Closing an energy window from both sides: the valence electrons of BeS at 3.65 Å

BeS, with its nuclei 3.65 Å apart along z. We keep 8 electrons in 8 localized RHF/cc-pVTZ orbitals, and freeze the other 12. Filled in the mean field: 1 = s(Be), 2 = s(S), 3 = px(S), 4 = py(S). Empty: 5 = pz(Be), 6 = px(Be), 7 = py(Be), 8 = pz(S).

H = Σ h_pq E_pq + ½ Σ (pq|rs)(E_pq E_rs − δ_qr E_ps), where E_pq = a_p†a_q + b_p†b_q, and a and b annihilate up and down electrons. Our bounds are for this finite model, defined by these rounded integrals, with h_pq = h_qp, (pq|rs) = (qp|rs) = (rs|pq) and all others zero. Repulsion integrals under 2 were replaced by their mean field. All energies are in millihartree.
h11 = −1579, h22 = −3395, h33 = −2813, h44 = −2813, h55 = −1415, h66 = −1352, h77 = −1352, h88 = −2809, h12 = −22, h15 = −182, h18 = 233, h25 = 55, h28 = 45, h36 = 44, h47 = 44, h58 = −11
(11|11) = 336, (11|22) = 156, (11|33) = 152, (11|44) = 152, (11|55) = 339, (11|66) = 335, (11|77) = 335, (11|88) = 168, (22|22) = 525, (22|33) = 474, (22|44) = 474, (22|55) = 151, (22|66) = 140, (22|77) = 140, (22|88) = 471, (33|33) = 468, (33|44) = 416, (33|55) = 147, (33|66) = 138, (33|77) = 137, (33|88) = 415, (44|44) = 468, (44|55) = 147, (44|66) = 137, (44|77) = 138, (44|88) = 415, (55|55) = 369, (55|66) = 327, (55|77) = 327, (55|88) = 163, (66|66) = 364, (66|77) = 325, (66|88) = 151, (77|77) = 364, (77|88) = 151, (88|88) = 463
(12|12) = 3, (15|15) = 74, (16|16) = 70, (17|17) = 70, (18|18) = 16, (23|23) = 104, (24|24) = 104, (28|28) = 101, (34|34) = 26, (38|38) = 26, (48|48) = 26, (56|56) = 20, (57|57) = 20, (58|58) = 3, (67|67) = 19, (68|68) = 3, (78|78) = 3
(11|12) = 2, (11|15) = 7, (11|18) = 33, (11|25) = 3, (11|28) = −23, (11|36) = 4, (11|47) = 4, (11|58) = 3, (22|15) = 30, (22|18) = −54, (22|25) = −15, (22|36) = −12, (22|47) = −12, (22|58) = 8, (33|15) = 29, (33|18) = −46, (33|25) = −12, (33|36) = −12, (33|47) = −10, (33|58) = 7, (44|15) = 29, (44|18) = −46, (44|25) = −12, (44|36) = −10, (44|47) = −12, (44|58) = 7, (55|12) = 2, (55|15) = −4, (55|18) = 33, (55|25) = 4, (55|28) = −24, (55|36) = 4, (55|47) = 4, (55|58) = 2, (66|18) = 37, (66|25) = 3, (66|28) = −19, (66|36) = 5, (66|47) = 4, (66|58) = 3, (77|18) = 37, (77|25) = 3, (77|28) = −19, (77|36) = 4, (77|47) = 5, (77|58) = 3, (88|12) = 3, (88|15) = 32, (88|18) = −51, (88|25) = −11, (88|28) = −2, (88|36) = −9, (88|47) = −9, (88|58) = 8
(12|15) = 3, (12|28) = −16, (13|16) = 2, (13|38) = −4, (14|17) = 2, (14|48) = −4, (15|18) = −5, (15|28) = −8, (15|58) = 10, (16|23) = 5, (16|56) = −2, (16|68) = 15, (17|24) = 5, (17|57) = −2, (17|78) = 15, (18|25) = 2, (18|36) = 2, (18|47) = 2, (23|26) = −4, (23|35) = −3, (23|56) = 2, (24|27) = −4, (24|45) = −3, (24|57) = 2, (25|28) = 2, (28|36) = −2, (28|47) = −2

We want a narrow window on the energy E of the lowest singlet. Is the lower bound or the trial state more at fault? The variational 2-RDM (two-electron reduced density matrix) lower bound, or bootstrap, is a semidefinite program. Its unknowns are the one- and two-body moments (expectation values), and it minimizes ⟨H⟩ under conditions that the true state meets. The moments that it finds, the minimizer, need not be those of any state. They can be taken real, and averaged over spin rotations and the changes of orbitals' signs that leave H unchanged. We start with the sum rules ⟨N⟩ = 8, ⟨E_pq N⟩ = 8⟨E_pq⟩ and ⟨S²⟩ = 0, and with ⟨O†O⟩ ≥ 0 for every O that removes two electrons (the P condition), adds two (Q) or moves one (G). At each step we try further conditions, going on to larger ones, up to a limit, if none gains much. We shortlist them by their results, and from that list keep the cheapest that gains at least half as much as the best. We then try some larger trial states, and take the smallest that would gain more than that condition did. As if full CI were out of reach, we allow at most 1499 coefficients.

For orbital 1, say, α1 = a1†a1, β1 = b1†b1, α1′ = 1 − α1, n1 = E11, m1 = 2 − n1, S1 is its spin, and z1 and s1 project on zero and single occupation. A configuration lists the number of electrons in each orbital. The upper bound comes from a cheap configuration-interaction (CI) trial state, here CI in the configurations 22220000, 02222000, 22200002, 22020002, 02220200, 02220020, 20220002, 11221001 and 02220002, at −12635.408. Its main configurations, with their weights rounded down, are 22220000 85.5%, 22200002 3.0%, 22020002 3.0%, 02222000 2.9%, 02220200 2.5%, 02220020 2.5%. We start from the minimizer's likeliest configuration, and add others, now and later, in order of their gains in perturbation theory. Numbers are computed in floating point unless they are called proved. Proved bounds are rounded outwards. Unproved energies and gains can be off by 1 in their last digit, as we round them so that they add up. Working uses the printed numbers, an expectation value given without working uses the unrounded moments, and a 0 may be a small number rounded.

Step 1. P, Q and G give −12650.628, which leaves a gap of 15.220. We show a few of the moments, rounded, in units of 10⁻⁵. We mostly pick ones that differ a lot from the trial state's, or that a test below depends on.
moment | meaning | trial state | minimizer
m2 | holes in s(S) | 646 | 269
m3 | holes in px(S) | 6005 | 26656
n8 | electrons in pz(S) | 12712 | 58478
m1n5 | holes in s(Be) times electrons in pz(Be) | 11694 | 17081
m1n6 | holes in s(Be) times electrons in px(Be) | 10326 | 13550
S2·S8 | spin correlation of s(S) and pz(S) | −17 | −38
E81 | an electron from s(Be) to pz(S) | 0 | −3278
Against the trial state, the minimizer changes the terms of H that move no electrons by +15.37. Among the others, it saves most on moving an electron from s(Be) to pz(S) (−11.78), then an electron from pz(Be) to pz(S) (−7.51), then a pair from px(S) to pz(S) (−4.34).
With K = n5 + n6 + n7 + n8 electrons excited, ⟨K(K − 1)⟩/⟨K⟩ would be 1 for double excitations alone. It is 1.00 in the trial state and 1.41 in the minimizer, whose excitations come in larger bunches.

Erdahl's T1 condition is ⟨O†O + OO†⟩ ≥ 0 for any sum O of products of three annihilators. The three-body terms cancel. T2 is like T1, but for products of a creator followed by two annihilators. The negative eigenvalues of the whole T1 matrix, over spin orbitals, add up to −19437 in those units, with most weight on products of the orbitals 115 (14%), 116 (12%), 117 (12%) and 368 (5%). Those of T2 add up to −160005, led by 6†58 (4%), 7†58 (4%), 6†36 (4%) and 7†47 (4%).

To find the numbered tests, we scan thousands of simple inequalities at the minimizer, and pick a few that it breaks, favouring short ones with a large estimated gain.

(1) X = α1′ + β1′ − α5 − α6 − β7 takes integer values, so X(X − 1) ≥ 0.
⟨½X(X − 1)⟩ = ⟨α5 + α6 + β7 + α1′β1′ − α1′α5 − β1′α5 − α1′α6 − β1′α6 − α1′β7 − β1′β7 + α5α6 + α5β7 + α6β7⟩ = 5118 + 3572 + 3572 + 8672 − 4127 − 4414 − 3354 − 3421 − 3421 − 3354 + 42 + 31 + 0 = −1084, which is impossible. The trial state gives 27.8.

(2) The spin of s(S) can't pair fully with pz(Be) and pz(S) at once. They have spin j ≤ 1, and its product with a spin ½ is at least −(j + 1)/2. So S2·(S5 + S8) ≥ −s2.
⟨s2 + S2·S5 + S2·S8⟩ = 20 + (−8) + (−38) = −26, which is impossible. The trial state gives 0.7.

Braces limit O to some orbitals. Three sets in braces give the orbitals for each of O's three factors. Doublet or quartet limits O to that spin. We can ask that a few orbitals have a positive reduced density matrix, with only the electron numbers and spins that the other orbitals can complete. Its higher moments are new unknowns, shared with any other condition on those orbitals.
A condition's cost is its number of Lagrange multipliers: one for an equation or inequality, and r(r + 1)/2 for each spin block with r rows, which makes 6304 for P, Q and G. Its least eigenvalue is that of its matrix at the current minimizer, in the moments' units, with a row for each distinct product of operators. Its gain is the rise in the bound when we add it and solve again. A density matrix has a row for each allowed state. Higher moments are chosen to make the least eigenvalue as large as possible, even where kept conditions share them.
To search for good orbitals for a type of condition, we estimate the gains of many choices, solve with up to three of the most promising, and list the best. Other candidates may just take the orbitals of a numbered test. In all we solve with 12 conditions, and list 8.
condition | cost | least eigenvalue | gain
(1) alone | 1 | – | 0.340
(2) alone | 1 | – | 0.016
density matrix of {2,5,8} | 105 | −1.7 | 0.056
quartet T2 on {1,5,7,8} | 300 | −804 | 0.318
quartet T1 on {1,2,3,4,5,6,7} | 630 | 39 | 0.000
T2 on {3,4,6,7}†{3,4}{6,7} | 664 | −1026 | 0.349
T1 on {1,5,6,7,8} | 875 | −1516 | 1.256
density matrix of {1,5,6,7} | 945 | −19 | 0.520
We keep T1 on {1,5,6,7,8}, and the gap falls to 13.964.

We can also lower the upper bound. The trial state has 10 coefficients, one for each spin-adapted configuration, and we try some with more.
trial state | coefficients | fall in energy
CI with a fixed number of electrons in each group of orbitals (2 in {1,5}, 2 in {2}, 2 in {3,8}, 2 in {4,7}, 0 in {6}) | 37 | −21.283
CISD (up to two electrons moved from 22220000) | 153 | 2.385
CISDT (up to three electrons moved from 22220000) | 569 | 5.050
CI with at most two singly occupied orbitals | 630 | 9.075
We move to CISD (up to two electrons moved from 22220000), at −12637.793, and the gap falls to 11.579.

Step 2.
moment | meaning | trial state | minimizer
m2 | holes in s(S) | 614 | 271
m3 | holes in px(S) | 6991 | 26626
n8 | electrons in pz(S) | 14923 | 56493
S2·S8 | spin correlation of s(S) and pz(S) | −17 | −32
E81 | an electron from s(Be) to pz(S) | 6663 | −3763
⟨K(K − 1)⟩/⟨K⟩ is 1.47, against 0.99 in the trial state.

The negative eigenvalues of T1 add up to −17118, led by 336 (10%), 447 (10%), 368 (8%) and 478 (8%). Those of T2 add up to −172538, led by 6†58 (4%), 7†58 (4%), 6†36 (3%) and 7†47 (3%).

(3) The spin of pz(S) can couple to s(S) only while that holds one electron, and S2·S8 is −¾ in a singlet and ¼ in a triplet. So S2·S8 ≥ −¾ s2.
⟨¾ s2 + S2·S8⟩ = ¾(21) + (−32) = −16.25, which is impossible. The trial state gives 8.5. Mixing in 16.25/24.75 ≈ 66% of the trial state would repair it, so alone it can close at most that much of the gap.

(4) W = 2 S2·S8 − S1·S2 vanishes unless s(S) has an unpaired electron. If only orbital 8 has one too, W ≥ −3/2, and if only 1 has, W ≥ −¼. If both have, W is ¼ in the quartet and −¼ ± ½√7 in the doublets. So, rounding down, W ≥ −(13/8) s2.
⟨(13/8) s2 + 2 S2·S8 − S1·S2⟩ = (13/8)(21) + 2(−32) − 31 ≈ −61, which is impossible. The trial state gives 19.9.

T2′ extends T2 by letting each of its two squares add its own single annihilators, on any of the same orbitals, to O.
We solve with 19 conditions, and list 9. From a long list like this one we also drop some at random, but never the best of all.
condition | cost | least eigenvalue | gain
(3) alone | 1 | – | 0.012
density matrix of {2,8} | 15 | −2.7 | 0.013
(4) for every choice of orbitals | 336 | – | 0.043
T2 on {3,4,6,7}†{3,4}{6,7} | 664 | −1217 | 0.430
density matrix of {1,5,6,7} | 945 | −2.2 | 0.077
T1 on {3,7,8}{1,3,4,8}{1,4,5,6,7,8} | 3487 | −1305 | 0.219
T1 on {1,3,4,5,6,7,8} | 6958 | −1500 | 0.541
T2 on {3,4,5,6,7,8}†{3,4,8}{5,6,7} | 7371 | −1222 | 0.698
T2′ on {1,3,5,6,7,8}†{3,4,8}{5,6,7} | 8988 | −1207 | 0.701
We keep T2 on {3,4,6,7}†{3,4}{6,7}, and the gap falls to 11.149.

trial state | coefficients | fall in energy
the same CI with 02202002, 02022002, 02020202 and 02200022 added | 157 | 3.578
the same CI with 02202002, 02022002, 02020202, 02200022, 02200202, 02020022, 00222002, 00220202 and 00220022 added | 162 | 5.577
multireference CISD (up to two electrons moved from 22220000 or 22200002) | 261 | 5.293
CISDTQ (up to four electrons moved from 22220000) | 1195 | 7.083
We move to the same CI with 02202002, 02022002, 02020202 and 02200022 added, at −12641.371, and the gap falls to 7.571.

Step 3.
moment | meaning | trial state | minimizer
n8 | electrons in pz(S) | 29082 | 53036
z2 | s(S) empty | 128 | 140
m1n8 | holes in s(Be) times electrons in pz(S) | 5213 | 28631
S1·S2 | spin correlation of s(Be) and s(S) | 1 | 27
E81 | an electron from s(Be) to pz(S) | 6501 | −2982
Against the trial state, the minimizer changes the terms of H that move no electrons by +10.15. Among the others, it saves most on moving an electron from s(Be) to pz(S) (−9.30), then an electron from pz(Be) to pz(S) (−4.24).
⟨K(K − 1)⟩/⟨K⟩ is 1.45, against 1.16 in the trial state.

The negative eigenvalues of T1 add up to −11219, led by 115 (8%), 368 (7%), 478 (7%) and 116 (6%). Those of T2 add up to −111453, led by 6†58 (4%), 7†58 (4%), 5†36 (2%) and 5†47 (2%).

(5) The spin of s(Be) can couple to s(S) only while that holds one electron. So S1·S2 ≤ ¼ s2.
⟨¼ s2 − S1·S2⟩ = ¼(20) − 27 = −22, which is impossible. The trial state gives 7.

(6) The spin of s(S) can't pair fully with pz(Be), px(Be), py(Be) and pz(S) at once. They have spin j ≤ 2. So S2·(S5 + S6 + S7 + S8) ≥ −(3/2) s2.
⟨(3/2) s2 + S2·S5 + S2·S6 + S2·S7 + S2·S8⟩ = (3/2)(20) + (−18) + (−3) + (−3) + (−26) = −20, which is impossible. The trial state gives 23. So alone it can close at most 20/43 ≈ 47% of the gap.

condition | cost | least eigenvalue | gain
(6) alone | 1 | – | 0.011
(5) for every choice of orbitals | 56 | – | 0.014
quartet T1 | 1596 | 10 | 0.000
quartet T2 on {1,4,5,6,7,8}†{1,4,5,6,7,8}{3,4,5,6,7,8} | 8001 | −1390 | 0.863
T2′ on {1,3,5,6,7,8}†{3,4,8}{5,6,7} | 8988 | −957 | 0.354
T2 on {1,5,6,7}†{1,3,4,8}{5,6,7,8} | 9580 | −1187 | 0.601
quartet T2 on {1,3,4,5,6,7,8} | 10878 | −1551 | 0.958
We keep quartet T2 on {1,4,5,6,7,8}†{1,4,5,6,7,8}{3,4,5,6,7,8}, and the gap falls to 6.708.

trial state | coefficients | fall in energy
the same CI with 02200202, 02020022, 12020201 and 12200021 added | 161 | 2.314
the same CI with 02200202, 02020022, 12020201, 12200021, 12202001, 12022001, 00220202 and 00220022 added | 165 | 2.695
multireference CISD (up to two electrons moved from 22220000 or 22200002) | 261 | 1.715
CI with at most two singly occupied orbitals | 630 | 3.112
We move to the same CI with 02200202, 02020022, 12020201 and 12200021 added, at −12643.685, and the gap falls to 4.394.

Step 4. The unit is now 10⁻⁴.
moment | meaning | trial state | minimizer
n8 | electrons in pz(S) | 3946 | 5082
z2 | s(S) empty | 6 | 15
m1n8 | holes in s(Be) times electrons in pz(S) | 798 | 2808
S1·S2 | spin correlation of s(Be) and s(S) | 0 | 3
E81 | an electron from s(Be) to pz(S) | 610 | −230
⟨K(K − 1)⟩/⟨K⟩ is 1.48, against 1.23 in the trial state.

The negative eigenvalues of T1 add up to −604, led by 358 (8%), 346 (8%), 117 (8%) and 458 (8%). Those of T2 add up to −3330, led by 6†68 (3%), 6†36 (3%), 7†47 (3%) and 6†58 (3%).

(7) W = 2 S2·S8 − 3 S1·S2 vanishes unless s(S) has an unpaired electron. If only orbital 8 has one too, W ≥ −3/2, and if only 1 has, W ≥ −¾. If both have, W is −¼ in the quartet and ¼ ± ½√19 in the doublets. So, rounding down, W ≥ −2 s2.
⟨2 s2 + 2 S2·S8 − 3 S1·S2⟩ = 2(2) + 2(−3) − 3(3) = −11, which is impossible. The trial state gives 2.7.

We solve with 9 conditions, and list 8.
condition | cost | least eigenvalue | gain
(7) for every choice of orbitals | 336 | – | 0.021
quartet T1 | 1596 | 2.1 | 0.000
T1 on {1,3,4,8}{4,5,6,7}{1,3,5,7,8} | 4747 | −67 | 0.059
quartet T2 on {1,3,4,5,6,7,8} | 10878 | −24 | 0.095
T2 on {2,5,6}†{1,3,4,6,8}{1,2,3,5,6,7} | 14409 | −36 | 0.194
all of T1 | 15792 | −79 | 0.295
T2′ on {1,2,5,6,7,8} | 30201 | −61 | 0.828
T2′ on {1,2,5,6,7,8}†{1,3,4,8}{1,2,5,6,7} | 37930 | −83 | 0.827
The last addition has cut the gain of quartet T2 on {1,3,4,5,6,7,8} from 0.958 to 0.095. We keep T2′ on {1,2,5,6,7,8}, and the gap falls to 3.566.

trial state | coefficients | fall in energy
the same CI with 12200201, 12020021, 12202001 and 12022001 added | 165 | 0.715
multireference CISD (up to two electrons moved from 22220000, 22200002 or 22020002) | 345 | 0.930
CI with at most two singly occupied orbitals | 630 | 0.798
CISDTQ (up to four electrons moved from 22220000) | 1195 | 1.191
We move to multireference CISD (up to two electrons moved from 22220000, 22200002 or 22020002), at −12644.615, and the gap falls to 2.636.

We stop here, at our limit of four steps.

These four additions cost 39741. Leaving out each addition in turn would lose 0.914, 0.004, 0.317 and 0.828. For comparison, with the last trial state, P, Q and G would leave 4.047 with all of T1 at a cost of 15792, or 2.455 with all of T2′ at a cost of 164856.

For the conditions that we kept, the Lagrange multipliers write H as a constant plus terms with nonnegative expectation values (a sum-of-squares certificate, too long to print). Rounding them and the trial state, checking in exact arithmetic and rounding the result outwards proves −12647.252 ≤ E ≤ −12644.614.
Evaluating the certificate in the trial state shows where the remaining gap is, rounded so as to add up: 0.387 in P, 0.176 in Q, 0.662 in G, 0.631 in T1 on {1,5,6,7,8}, 0.002 in T2 on {3,4,6,7}†{3,4}{6,7}, 0.164 in quartet T2 on {1,4,5,6,7,8}†{1,4,5,6,7,8}{3,4,5,6,7,8} and 0.614 in T2′ on {1,2,5,6,7,8}. Full CI, which is affordable here, gives −12644.877, so 0.262 of the gap is the trial state's own error.